Temple and Lehmann bounds for a sum of two powers in the g wave

In the continuum in three dimensions, H = −∇² + V(r) (ħ = 1, mass ½), with V(r) = r^(3/2) − 15/√r. Bound the lowest level E with ℓ = 4, using N-term polynomials in r times r⁵ e^(−2.5r) or in r² times r⁵ e^(−0.5r²) as reduced radial functions. Errors are relative to the kinetic energy.

Bounds are rounded outwards (lower ones down, upper ones up), and Temple's parameter ρ is rounded down. Errors and the gap come from the printed numbers.

Temple's bound, E ≥ ⟨H⟩ − σ²/(ρ − ⟨H⟩) with σ² = ⟨H²⟩ − ⟨H⟩², follows from (H − E)(H − ρ) ≥ 0. It needs a ρ above ⟨H⟩ and no higher than the rest of this sector's spectrum. Interval arithmetic shows V + 20/r² ≥ 14.5273 + 0.564564/sinh²(0.2r) − 24.1964 sech²(0.2r). That Pöschl–Teller potential, a constant plus α²s(s − 1)/sinh²(αr) − α²b(b + 1) sech²(αr) with α = 0.2, s = 4.29 and b = 24.1, adds −α²(b − s − 2n)² to that constant for n nodes. It therefore has its second level at 14.5273 − (0.2·17.81)² ≈ 1.839, so take ρ = 1.8. For reference, node counting gives −1.10441094 < E < −1.10441093, with a kinetic energy near 5.25. The tables give the N-term Ritz upper bound, that state's variance and Temple bound, and Lehmann's lower bound. Brackets give errors from the middle of the node count's interval.

For u = r⁵ e^(−2.5r), Hu/u = 25/r − 15/√r − 6.25 + r^(3/2). ⟨1/r⟩ = 1/2 = 0.5, ⟨1/√r⟩ = 46189√5 √π/262144 ≈ 0.69832659 and ⟨r^(3/2)⟩ = 22309287√5 √π/26214400 ≈ 3.3729174, so ⟨H⟩ ≈ −0.851981. The square is 625/r² − 750/r^(3/2) − 87.5/r + 187.5/√r + 39.0625 + 50√r − 30r − 12.5r^(3/2) + r³, so ⟨H²⟩ ≈ 173.611111 − 275.655231 − 43.750000 + 130.936235 + 39.062500 + 73.324292 − 66.000000 − 42.161468 + 13.728000 ≈ 3.09544 and σ² ≈ 2.3696. Temple subtracts 2.3696/2.6520 ≈ 0.8935.
With u normalized and ru added, the matrices of 1, H and H² are S ≈ [[1, 2.2], [2.2, 5.28]], H ≈ [[−0.851981, −2.31499], [−2.31499, −4.82657]] and G ≈ [[3.09544, 3.45109], [3.45109, 8.47508]]. From the unrounded entries, Ritz's equation is λ² − 1.95669λ − 2.83421 ≈ 0. Lehmann's bound, the best Temple bound in the span, is the root below ρ of det(G − ρH − λ(H − ρS)), here λ² − 11.8478λ − 15.6161 ≈ 0.
N | Ritz | its σ² | its Temple bound | Lehmann
1 | −0.85 (4.8%) | 2.37 | −1.75 (12%) | −1.75 (12%)
2 | −0.968 (2.6%) | 0.900 | −1.30 (3.7%) | −1.198 (1.8%)
3 | −1.0945 (0.19%) | 0.180 | −1.157 (1.0%) | −1.135 (0.58%)
4 | −1.0949 (0.18%) | 0.1536 | −1.148 (0.83%) | −1.120 (0.30%)
6 | −1.10404 (0.0071%) | 0.01206 | −1.1082 (0.072%) | −1.1064 (0.038%)
8 | −1.1044020 (0.00017%) | 0.000303 | −1.104507 (0.0018%) | −1.104479 (0.0013%)
At N = 8 (60 ms), the Ritz state's innermost 1% of probability carries 49% of σ², and its outermost 1% carries 32%. The node count's ρ = 1.9 would take Lehmann's bound to −1.104471 (0.0011%).

For u = r⁵ e^(−0.5r²), Hu/u = −15/√r + 11 + r^(3/2) − r². ⟨1/√r⟩ ≈ 0.6727119, ⟨r^(3/2)⟩ ≈ 3.531738 and ⟨r²⟩ = 5.5, so ⟨H⟩ ≈ −1.058941. The square is 225/r − 330/√r + 121 − 30r + 52r^(3/2) − 22r² + r³ − 2r^(7/2) + r⁴, so ⟨H²⟩ ≈ 103.16610 − 221.99494 + 121.00000 − 68.77740 + 183.65036 − 121.00000 + 13.75548 − 44.14672 + 35.75000 ≈ 1.40288 and σ² ≈ 0.28152. Temple subtracts 0.28152/2.8589 ≈ 0.09847.
Adding r²u gives S ≈ [[1, 5.5], [5.5, 35.75]], H ≈ [[−1.05894, −6.1527], [−6.1527, −23.9435]] and G ≈ [[1.40288, 7.54292], [7.54292, 70.7944]]. From the unrounded entries, Ritz's equation is λ² − 1.06892λ − 2.27290 ≈ 0. Lehmann's is λ² − 3.80782λ − 5.74653 ≈ 0.
N | Ritz | its σ² | its Temple bound | Lehmann
1 | −1.0589 (0.87%) | 0.282 | −1.158 (1.0%) | −1.158 (1.0%)
2 | −1.065 (0.75%) | 0.270 | −1.160 (1.1%) | −1.158 (1.0%)
3 | −1.1016 (0.054%) | 0.0415 | −1.116 (0.22%) | −1.1131 (0.17%)
4 | −1.10219 (0.042%) | 0.0343 | −1.1141 (0.18%) | −1.1130 (0.16%)
6 | −1.10407 (0.0065%) | 0.00839 | −1.1070 (0.049%) | −1.1068 (0.046%)
8 | −1.104324 (0.0017%) | 0.00291 | −1.10533 (0.018%) | −1.10528 (0.017%)
At N = 8 (50 ms), the Ritz state's innermost 1% of probability carries 58% of σ², and its outermost 1% carries 7%.

With ρ = 1.8, the tables give at best −1.104479 ≤ E ≤ −1.1044020, a gap of 0.0015%.